O(3) quantum rotors on the zigzag chain

Each site of the infinite zigzag chain (short bonds join i to i + 1, and long bonds i to i + 2) has a unit vector n with 3 components, whose squared angular momentum L² has levels l(l + 1). A site has 2 short bonds and 2 long bonds.
H = ½ Σ L_i² − 6 Σ_short n_i·n_j − 3 Σ_long n_i·n_j.
Bound the ground-state energy per site, e.

Bounds are rounded outwards (lower ones down, upper ones up). Gaps come from the printed bounds.

Write the coupling as −9n·γn, where the matrix γ has 1/3 on short bonds and 1/6 on long bonds. Then −1 ≤ γ ≤ 1, and dropping L² gives e ≥ −9. Next give each bond the share |γ_ij| of its ends' kinetic energy. Its ground state is rotation invariant, and there it is |γ_ij| times the pendulum L² − 18 cos θ, with cos θ = n_i·n_j, which is tridiagonal on the zonal harmonics C_l, since cos θ C_l = ((l + 1)C_(l+1) + l C_(l−1))/(2l + 1). Its off-diagonal entries are negative, so putting any positive numbers in place of the C_l bounds it by the least ratio of a row's value to its C_l. Successive ratios C_l/C_(l−1) = 0.695, 0.49, 0.354, 0.263, 0.202, 0.186, 1, 1, … give at least −12.52. The shares add up to ½ per site, so e ≥ −6.260.

Completing a square gives L_i² ≥ div F_i − F_i² for any tangent field F_i. For a matrix B = b(γ), let F_i be the part of (Bn)_i tangent to the sphere, and s = n_i·(Bn)_i. Then L_i² ≥ 2(B_ii − s) + s² − (Bn)_i², and s² − 2s ≥ −1. What is left of H is a quadratic form in unit vectors, which its extreme eigenvalue bounds, so
e ≥ tr b − 1/2 − ½ max(b² + 18γ),
with the trace taken per site and the maximum over −1 ≤ γ ≤ 1. Closed walks, with steps u = 1/3 and v = 1/6, give tr γ² = 2u² + 2v² = 5/18, tr γ³ = 6u²v = 1/9, tr γ⁴ = 6u⁴ + 24u²v² + 6v⁴ = 11/72, tr γ⁵ = 40u⁴v + 60u²v³ = 55/486 and tr γ⁶ = 20u⁶ + 210u⁴v² + 180u²v⁴ + 20v⁶ ≈ 0.115, while tr γ = 0.
b = 3.27 − 2.75γ has tr b = 3.27 and b² + 18γ = 10.6929 + 0.015γ + 7.5625γ² ≤ 18.271, so e ≥ −6.366.
b = 4.18 − 2.6γ − 1.3γ² has tr b ≈ 3.81889 and b² + 18γ = 17.4724 − 3.736γ − 4.108γ² + 6.76γ³ + 1.69γ⁴ ≤ 18.079, so e ≥ −5.721.
b = 4.24 − 2.26γ − 1.12γ² − 0.62γ³ has tr b = 3.86 and b² + 18γ = 17.9776 − 1.1648γ − 4.39γ² − 0.1952γ³ + 4.0568γ⁴ + 1.3888γ⁵ + 0.3844γ⁶ ≤ 18.058, so e ≥ −5.669.
The spherical model's b = √(18 − 18γ) has tr b ≥ 3.9647 by Gauss quadrature, so e ≥ −5.536, which is the spin-wave energy less 1/2.

From above, independent rotors with |ψ|² = exp(κ cos θ) have ⟨cos θ⟩ = m(κ) = coth κ − 1/κ and energy ¼κm − 9m². At κ = 7.9, m = 0.8734 and e ≤ −5.140. If |ψ|² is the distribution of the directions of correlated Gaussian vectors, the bound is only −4.266.

The table collects the lower bounds, by the degree of b. Gaps to −5.140 are relative to the best trial state's zero-point energy, −5.140 + 9 = 3.860.
method | e ≥ | gap | seconds
single bonds | −6.260 | 29% | –
degree 1 | −6.366 | 32% | 0.004
degree 2 | −5.721 | 15% | 0.006
degree 3 | −5.669 | 14% | 0.005
degree 5 | −5.585 | 12% | 0.02
degree 8 | −5.554 | 11% | 0.05
square root | −5.536 | 10% | 0.09
So −5.536 ≤ e ≤ −5.140. Second-order perturbation theory gives −(36 + 9)/6 ≈ −7.500, below the proved floor. Spin waves give −9 + 3.965 ≈ −5.04, above a trial state.

With N components, the coupling scaled as N(N − 1), and the better lower bound's gap relative to the size of the upper bound:
N | factor | e ≥ (bonds) | e ≥ (square root) | e ≤ | state | gap
2 | 1/3 | −2.169 | −1.981 | −1.835 | product | 8.0%
5 | 10/3 | −20.31 | −17.53 | −16.28 | product | 7.7%
9 | 12 | −71.88 | −61.07 | −56.77 | product | 7.6%
16 | 40 | −237.58 | −200.07 | −191.61 | Gaussian | 4.4%
32 | 496/3 | −976.20 | −817.95 | −800.54 | Gaussian | 2.2%